Weighted clusters for the spin-1/2 Heisenberg model on a 3/8-depleted triangular lattice, J = (0.4, 1, 0.8, 0.5)

Spins 1/2 sit on an infinite triangular lattice with 3/8 of its sites removed. Its 2D cell has ten sites (A1, A2, B1 to B4, C1 to C4), and C3(−1,1) is C3 shifted by (−1,1) cells. Each cell's 16 bonds form four symmetry classes:
class 1, J₁ = 0.4: B1–C1, B2–C3(−1,1), B3–C2(1,0), B4–C4(0,−1) (making dimers)
class 2, J₂ = 1: B1–C2, B2–C4, B3–C1, B4–C3 (making dimers)
class 3, J₃ = 0.8: A1–C1, A1–C3, A2–C2, A2–C4 (making three-site paths)
class 4, J₄ = 0.5: A1–B3, A1–B4, A2–B1, A2–B2 (making three-site paths)
H = Σ J Sᵢ·Sⱼ counts each bond once, with ħ = 1. Bound the ground-state energy per site, e.

Bounds are rounded outwards (lower ones down, upper ones up). Unless stated otherwise, gaps and percentages come from the printed numbers.

Let c₁, c₂, c₃, c₄ be the means of ⟨S·S⟩ over each class. Then e = 0.16 c₁ + 0.4 c₂ + 0.32 c₃ + 0.2 c₄. Adding angular momenta shows c₂ ≥ −3/4 on a bond, c₁ + c₂ ≥ −1 on a two-arm star (B1, C1, C2), c₁ + c₂ + c₃ ≥ −5/4 on a three-arm star (C1, A1, B1, B3) and c₂ + c₃ + c₄ ≥ −3/4 on a triangle (A1, B3, C1). Multiplying by 0.04, 0.04, 0.12 and 0.2 and summing gives e ≥ −0.3700.

Any state bounds e from above. These repeat a unit along the given cell vectors, perhaps with commuting or disjoint gates on top, so that interval arithmetic can evaluate them on the infinite lattice.
optimized unit | repeated by | e ≤
ten unentangled spins | (1,0) (0,1) | −0.1712
ten spins with 16 commuting gates exp(−iθSᶻSᶻ), one a bond, in local axes | (1,0) (0,1) | −0.3143
two 10-site clusters | (2,0) (0,1) | −0.3229
two 10-site clusters joined by five 4-site gates | (2,0) (0,1) | −0.3275

For Anderson's cluster bound, spread one cell's total couplings, 1.6 for c₁, 4 for c₂, 3.2 for c₃ and 2 for c₄, over the matching terms in a cluster, to make an operator W. Averaged over its symmetry copies, ⟨W⟩ = 10e in the ground state, so e ≥ λ/10 for its lowest eigenvalue λ. The weights can be tuned, and other terms added with weights that cancel over equivalent places, since neither changes that average. These are six of 47 clusters tried with tuned weights, each the best trade-off of bound and simplicity in its size range, except IV, picked as a weaker contrast:
I, B1 with its three neighbours and two further sites: B1, A2, C2, C1, B3, A1
II, B1 with its three neighbours and four further sites: B1, A2, C2, C1, B3, A1, B3(−1,0), B4
III, B1 with its three neighbours and seven further sites: B1, A2, C2, C1, B3, A1, C4, B2, B3(−1,0), A1(−1,0), C1(−1,0)
IV, A1 with its four neighbours and six further sites: A1, B3, B4, C1, C3, C2(1,0), C4(0,−1), B1(1,0), B2(0,−1), A2(1,0), A2(0,−1)
V, A1 with its four neighbours and eight further sites: A1, B3, B4, C1, C3, C2(1,0), C4(0,−1), B1, B2(1,−1), B1(1,0), B2(0,−1), A2(1,0), A2(0,−1)
VI, B1 with its three neighbours and ten further sites: B1, A2, C2, C1, B3, A1, C4, B2, B3(−1,0), A1(−1,0), C1(−1,0), B4, C2(1,0), B4(0,1)

The table has certified lower bounds on e, with the number of free weights in brackets. The gap is from a row's best bound to the best trial state's energy, relative to that energy's magnitude, 0.3275.
cluster | sites | bonds by class | equal weights | tuned weights | added pair terms | added four-site terms | gap | seconds
I | 6 | 1+2+2+2 | −0.3399 | −0.3358 (3) | none free | none free | 2.5% | <0.1
II | 8 | 2+2+2+3 | −0.3926 | −0.3341 (5) | −0.3320 (7) | −0.3319 (10) | 1.3% | 0.2
III | 11 | 2+4+4+4 | −0.3405 | −0.3320 (10) | −0.3302 (19) | not run | 0.82% | 1
IV | 11 | 2+4+4+4 | −0.3376 | −0.3348 (3) | none free | none free | 2.2% | 0.2
V | 13 | 4+4+4+4 | −0.3347 | −0.3325 (4) | −0.3302 (6) | not run | 0.82% | 2
VI | 14 | 4+4+4+5 | −0.3730 | −0.3318 (13) | −0.3296 (39) | not run | 0.64% | 16
On VI, tuned weights close 91% of the gap from −0.3730 and added pair terms 4.8%. The 8 sites of II beat the 11 of IV by 0.0029.

Number the sites of III from 1 to 11. Each row's terms share its weight evenly.
for | terms | equal weight | mean in a ground state of that W | tuned weight
c₁ | 1–4 | 0.8 | −0.289 | 0.89
c₁ | 3–9 | 0.8 | −0.312 | 0.71
c₂ | 1–3 | 1 | −0.471 | 2.04
c₂ | 4–5 | 1 | −0.556 | 1.53
c₂ | 7–8 | 1 | −0.683 | 0.12
c₂ | 9–11 | 1 | −0.483 | 0.31
c₃ | 2–3 | 0.8 | −0.374 | 1.57
c₃ | 2–7 | 0.8 | −0.239 | 0.06
c₃ | 4–6 | 0.8 | −0.338 | 1.36
c₃ | 10–11 | 0.8 | −0.487 | 0.21
c₄ | 1–2 | 0.5 | 0.206 | 0.96
c₄ | 2–8 | 0.5 | 0.173 | −0.27
c₄ | 5–6 | 0.5 | 0.232 | 1.11
c₄ | 9–10 | 0.5 | 0.229 | 0.2
Equal weights let c₂ be −0.683 on 7–8 but −0.471 on the equivalent 1–3. Tuning gives these two terms the weights 0.12 and 2.0, and both means become −0.594 in a mixture of the tuned W's lowest states. For total Sᶻ = 1/2, 3/2, 5/2, 7/2, 9/2, W's lowest levels are −3.3201, −3.3196, −3.1914, −2.8227, −0.5344, and no other sector goes below the least of them. With these rounded weights, interval Cholesky factorization proves W ≥ −3.3202, so e ≥ −0.3321. The table's −0.3320 comes from a separate certificate, with the weights tuned to seven decimals.

That optimum still tells apart operators that the lattice makes equivalent. Added terms equalize the sets (a), (b) and (c) in turn, each the best of up to four tried, using three of the nine further free weights.
set | added terms | mean just before its turn | weight
(a) | S·S on 1–7 | −0.134 | −0.24
(a) | S·S on 3–8 | −0.094 | 0.24
(b) | S·S on 1–11 | −0.153 | −0.25
(b) | S·S on 3–5 | −0.119 | 0.25
(c) | S·S on 2–11 | −0.177 | −0.12
(c) | S·S on 3–6 | −0.091 | 0.12
The 14 earlier weights are now 0.43, 1.17, 2.96, 0.79, 0.03, 0.22, 2.34, 0.13, 0.7, 0.03, 1.24, 0.1, 0.63, 0.03. With this rounding, W ≥ −3.3062, so e ≥ −0.3307, a gain of 0.0014. With unrounded weights, the three steps bring 36%, 26% and 38% of the gain. The table's −0.3302 comes from a separate certificate, with all 19 free weights tuned to seven decimals.

The best lower bound is the table's entry for VI with added pair terms, whose certificate isn't printed. So −0.3296 ≤ e ≤ −0.3275. Diagonalizing 20 sites with periods (1,1) (1,−1) gives an uncertified −0.3287.

Retuning cluster III, without added terms, at other values of J₃ gives these bounds, beside its uncertified means:
J₃ | e ≥ | c₁ | c₂ | c₃ | c₄
0.2 | −0.3216 | −0.14 | −0.67 | 0.17 | −0.23
0.4 | −0.3108 | −0.13 | −0.70 | 0.08 | −0.11
0.6 | −0.3120 | −0.14 | −0.69 | −0.13 | 0.09
1 | −0.3624 | −0.21 | −0.52 | −0.41 | 0.21
1.2 | −0.3969 | −0.22 | −0.47 | −0.44 | 0.20
1.6 | −0.4704 | −0.24 | −0.42 | −0.47 | 0.18
Used as a trial state at another J₃, the original ground state has energy e + (0.4 c₃)(J₃ − 0.8), which can't be below that row's bound. Since e ≤ −0.3275, J₃ = 1.2 gives c₃ ≥ (−0.3969 + 0.3275)/0.16 ≥ −0.434 and J₃ = 0.6 gives c₃ ≤ (−0.3120 + 0.3275)/(−0.08) ≤ −0.193.